Two-electron density-matrix bounds for the anilino radical (C₆H₆N), (9e, 9o)

The model geometry is planar Cs, with these bond lengths in Å: C1–N 1.31; C1–C2 1.43; C1–C6 1.43; C2–C3 1.37; C3–C4 1.40; C4–C5 1.40; C5–C6 1.37; N–H1 1.02; C2–H2 1.08; C3–H3 1.08; C4–H4 1.08; C5–H5 1.08; C6–H6 1.08. Angles: C6–C1–C2 117°, N–C1–C2 125°, C3–C2–C1 121°, C5–C6–C1 121°, H2–C2–C1 118°, H6–C6–C1 117°, H1–N–C1 113°, H3–C3–C2 120°, H5–C5–C6 120°, H4–C4–C3 120°. Dihedral: H1–N–C1–C2 0°. H is the Coulomb Hamiltonian of 9 electrons in the 9 natural orbitals of a ²A″ CASSCF/6-31G solution, with 20 inner orbitals (20 a′) kept full. This finite model is defined by its integrals in double precision, and its lower bounds say nothing about the continuum.

Orbitals (Cs labels; main atomic weights):
1 (a′): σ(C3–H3); H3 1s 44%, C3 2p 41%
2 (a″): π(C–N, C–C); C2/C5 2p 31%, C1 2p 18%, C3 2p 16%
3 (a″): π(C2–C3, C5–C6); C5 2p 34%, C2 2p 26%, C6 2p 18%
4 (a″): π(C–N, C–C); C1 2p 26%, N 2p 22%, C3 2p 22%
5 (a″): nonbonding π; N 2p 47%, C2/C6 2p 31%
6 (a″): π*(C–N, C–C); C1 2p 31%, C4 2p 24%, N 2p 18%
7 (a″): π*(C2–C3, C5–C6); C5 2p 30%, C2 2p 26%, C6 2p 22%
8 (a″): π*(C–N, C–C); C3/C6 2p 32%, C1 2p 18%, C5 2p 16%
9 (a′): σ*(C3–H3); H3 1s 55%, C3 2p 26%

The determinant Φ with occupations |222210000⟩ and unpaired spins up lies at −284.9844 hartree. E is H's lowest doublet eigenvalue, in millihartree (mEh) from there, and −E will be called the correlation energy. How closely does each positivity condition bound E, and what does it forbid?

Energy bounds are rounded outwards (lower ones down, upper ones up). The gaps and percentages that follow come from the printed numbers, and are rounded down where marked ≥.

⟨H⟩ is linear in the one- and two-electron density matrices (the moments), so its minimum under conditions that every state obeys is a lower bound, here certified in interval arithmetic. The minimizing moments are called the optimum. With annihilators a, occupations n = a†a and their total N, ⟨B†B⟩ ≥ 0 for any linear combination B of monomials aa (D), a†a† (Q) or a†a (G). For aaa (T1) or a†aa (T2), the three-electron terms cancel in ⟨B†B + BB†⟩ ≥ 0. With S_z = S = 1/2, the sum rules are ⟨X(N↑ − 5)⟩ = ⟨X(N↓ − 4)⟩ = ⟨XS₊⟩ = 0 for X = 1 or a†a. They fix 10 ↑↑, 20 ↑↓ and 6 ↓↓ electron pairs, and 6, 20 and 10 hole pairs. The 2,615 distinct moments fill blocks of these sizes.
operators | A′ | A″
D, Q, ΔS_z = 0 | 53 | 28
D, Q, ΔS_z = ±1 | 22 | 14
G, ΔS_z = 0 | 106 | 56
G, ΔS_z = ±1 | 53 | 28
T1, ΔS_z = ±1/2 | 142 | 182
T1, ΔS_z = ±3/2 | 42 | 42
T2, ΔS_z = ±1/2 | 444 | 609
T2, ΔS_z = ±3/2 | 142 | 182

H couples Φ by V = 97 mEh to a function with occupations |222111000⟩ that lies Δ = 477 above it, so those two alone reach about Δ/2 − √(V² + Δ²/4) = −19. Full CI (4,508 ²A″ functions) gives a state Ψ with the leading weights |222210000⟩ 0.814, |222111000⟩ 0.044, |221210100⟩ 0.023, |220210200⟩ 0.016, |221111100⟩ 0.012, |222012000⟩ 0.011 and occupations 1.981, 1.950, 1.886, 1.884, 1.002, 0.117, 0.114, 0.046, 0.019. Ψ proves E ≤ −124.199 and is numerically exact, so a lower bound's gap to that is its own slack. Among cheaper upper bounds, CISD (253 functions) gives −110.7, CISDT (1,105 functions) gives −118.8 and CISDTQ (2,629 functions) gives −123.73, with excitations counted by orbital occupations.

In the ladder, Pauli caps each spin orbital at one electron. An eigenvalue is the least value of a condition's mean square over B with coefficients of norm 1, and the last column has those below −10⁻⁵ of the next two conditions, at each optimum.
conditions | E ≥ | gap | gap over −E | seconds | eigenvalues
D | −5011 | 4886.801 | 3935% | 4.8 | Q −3.5, G −16
D+Pauli | −3353 | 3228.801 | 2600% | 5.8 | Q −1.0, G −6.5
DQ | −1083 | 958.801 | 772% | 5.2 | G −2.9, T1 −0.45
DG | −146.9 | 22.701 | 18% | 6.4 | Q −0.033, T1 −0.036
DQG | −141.17 | 16.971 | 14% | 6.0 | T1 −0.017, T2 −0.026
DQG+T1 | −129.39 | 5.191 | 4.2% | 11 | T2 −0.0042
DQG+T2 | −124.888 | 0.689 | 0.55% | 80 | T1 −0.00007
DQG+T1+T2 | −124.885 | 0.686 | 0.55% | 90 | –

D alone lets orbital 1 [σ(C3–H3)] hold 4.43 electrons, and Pauli closes 34% of the D gap.

The D+Pauli optimum violates Q, for example on orbital 1 [σ(C3–H3)]. For B = a†₁↑a†₁↓, B†B = (1−n₁↑)(1−n₁↓) = 1 − n₁↑ − n₁↓ + n₁↑n₁↓ has the mean 0.008 in Ψ, but −0.980 in that optimum. In all, Q closes 70% of the D+Pauli gap. Imposing this inequality alone gives E ≥ −2867, or 21% of the gain from Q.

The DQ optimum violates G, for example on orbitals 7 [π*(C2–C3, C5–C6)], 8 [π*(C–N, C–C)] and 9 [σ*(C3–H3)]. Take B₁ = a†₇↑a₉↓ and B₂ = a†₈↑a₉↓.
rounded mean of | Ψ | DQ
B₁†B₁ = (1−n₇↑)n₉↓ = n₉↓ − n₇↑n₉↓ | 0.008 | −0.004
B₂†B₂ = (1−n₈↑)n₉↓ = n₉↓ − n₈↑n₉↓ | 0.009 | −0.160
B₁†B₂ = −n₉↓a†₈↑a₇↑ | 0.000 | 0.447
The last column's −0.160 for B₂ is already impossible, and the cross term makes it worse. For B = B₁ − B₂, ⟨B†B⟩ = −0.004 − 0.160 − 2×0.447 = −1.058, against 0.017 in Ψ. In all, G closes 98% of the DQ gap. Imposing this 2×2 block alone gains next to nothing. All of G on these 3 orbitals gains next to nothing.

The DG optimum violates Q, for example on orbitals 3 [π(C2–C3, C5–C6)], 4 [π(C–N, C–C)], 6 [π*(C–N, C–C)] and 7 [π*(C2–C3, C5–C6)]. Take B₁ = a†₄↑a†₆↑ and B₂ = a†₃↑a†₇↑.
rounded mean of | Ψ | DG
B₁†B₁ = (1−n₄↑)(1−n₆↑) = 1 − n₄↑ − n₆↑ + n₄↑n₆↑ | 0.013 | 0.006
B₂†B₂ = (1−n₃↑)(1−n₇↑) = 1 − n₃↑ − n₇↑ + n₃↑n₇↑ | 0.013 | 0.002
B₁†B₂ = a₆↑a₄↑a†₃↑a†₇↑ = a†₃↑a†₇↑a₆↑a₄↑ | −0.004 | −0.013
In the last column the cross term's size exceeds the Cauchy–Schwarz limit √(0.006×0.002) = 0.003. For B = B₁ + B₂, ⟨B†B⟩ = 0.006 + 0.002 − 2×0.013 = −0.018, against 0.018 in Ψ. In all, Q closes 25% of the DG gap. Imposing this 2×2 block alone gives E ≥ −146.7, or 3.5% of the gain from Q. All of Q on these 4 orbitals gives E ≥ −146.5, or 7.0% of that gain.

The DQG optimum violates T1, for example on orbitals 1 [σ(C3–H3)], 7 [π*(C2–C3, C5–C6)] and 9 [σ*(C3–H3)]. For B = a₉↑a₇↑a₁↓ (braces are anticommutators), {B†, B} = n₁↓n₇↑n₉↑ + (1−n₁↓)(1−n₇↑)(1−n₉↑) = 1 − n₁↓ − n₇↑ − n₉↑ + n₁↓n₇↑ + n₁↓n₉↑ + n₇↑n₉↑ has the mean 0.001 in Ψ, but −0.003 in that optimum. In all, T1 closes 69% of the DQG gap. Imposing this inequality alone gains next to nothing. All of T1 on these 3 orbitals gives E ≥ −141.14, or 0.3% of the gain from T1.

The DQG optimum violates T2, for example on orbitals 7 [π*(C2–C3, C5–C6)] and 9 [σ*(C3–H3)]. For B = a†₉↓a₉↑a₇↑, {B†, B} = n₇↑n₉↑(1−n₉↓) + (1−n₇↑)(1−n₉↑)n₉↓ = n₉↓ + n₇↑n₉↑ − n₇↑n₉↓ − n₉↑n₉↓ has the mean 0.001 in Ψ, but −0.003 in that optimum. In all, T2 closes 96% of the DQG gap. Imposing this inequality alone gives E ≥ −141.15, or 0.1% of the gain from T2. All of T2 on these 2 orbitals gives E ≥ −141.15, or 0.1% of that gain.

The DQG+T1 optimum violates T2, for example on orbitals 1 [σ(C3–H3)], 6, 8 [π*(C–N, C–C)] and 9 [σ*(C3–H3)]. Take B₁ = a†₈↓a₉↓a₁↓ and B₂ = a†₆↓a₉↓a₁↓.
rounded mean of | Ψ | DQG+T1
{B₁†, B₁} = n₁↓(1−n₈↓)n₉↓ + (1−n₁↓)n₈↓(1−n₉↓) = n₈↓ − n₁↓n₈↓ + n₁↓n₉↓ − n₈↓n₉↓ | 0.0006 | 0.0004
{B₂†, B₂} = n₁↓(1−n₆↓)n₉↓ + (1−n₁↓)n₆↓(1−n₉↓) | 0.0006 | 0.0000
{B₁†, B₂} = −[n₁↓n₉↓ − (1−n₁↓)(1−n₉↓)]a†₆↓a₈↓ = (1 − n₁↓ − n₉↓)a†₆↓a₈↓ | 0.0001 | 0.0008
In the last column B₂ has a mean square of about zero, which by Cauchy–Schwarz leaves no room for such a cross term. For B = B₁ − B₂, ⟨B†B + BB†⟩ = 0.0004 + 0.0000 − 2×0.0008 = −0.0012, against 0.0010 in Ψ. In all, T2 closes 87% of the DQG+T1 gap. Imposing this 2×2 block alone gains next to nothing. All of T2 on these 4 orbitals gains next to nothing.

The optima's moments, here and above, are uncertified. In this selection, n with no arrow counts both spins, and S is an orbital's spin.
rounded mean of | Ψ | DQG+T1+T2 | DQG+T1 | DQG | DQ
n₁ | 1.981 | 1.981 | 1.979 | 1.978 | 1.122
n₂ | 1.950 | 1.949 | 1.950 | 1.943 | 1.013
n₃ | 1.886 | 1.884 | 1.876 | 1.870 | 1.004
n₄ | 1.884 | 1.882 | 1.877 | 1.878 | 1.008
n₅ | 1.002 | 1.002 | 1.005 | 1.004 | 1.000
n₆ | 0.117 | 0.119 | 0.123 | 0.123 | 0.995
n₇ | 0.114 | 0.116 | 0.125 | 0.128 | 0.995
n₈ | 0.046 | 0.047 | 0.046 | 0.055 | 0.985
n₉ | 0.019 | 0.019 | 0.019 | 0.021 | 0.878
a†₇↑a†₇↓a₃↓a₃↑ | −0.130 | −0.131 | −0.131 | −0.132 | −0.272
a†₆↑a†₆↓a₄↓a₄↑ | −0.107 | −0.108 | −0.108 | −0.109 | −0.627
a†₉↑a†₉↓a₁↓a₁↑ | −0.090 | −0.090 | −0.091 | −0.093 | −0.021
S₅·S₆ | −0.024 | −0.025 | −0.026 | −0.029 | 0.101
S₄·S₅ | −0.023 | −0.023 | −0.025 | −0.026 | 0.168

So −124.885 ≤ E ≤ −124.199. CISD provably holds at least 110.7/141.17 ≥ 78.4% of the correlation energy by DQG, and 110.7/124.885 ≥ 88.6% by DQG+T1+T2.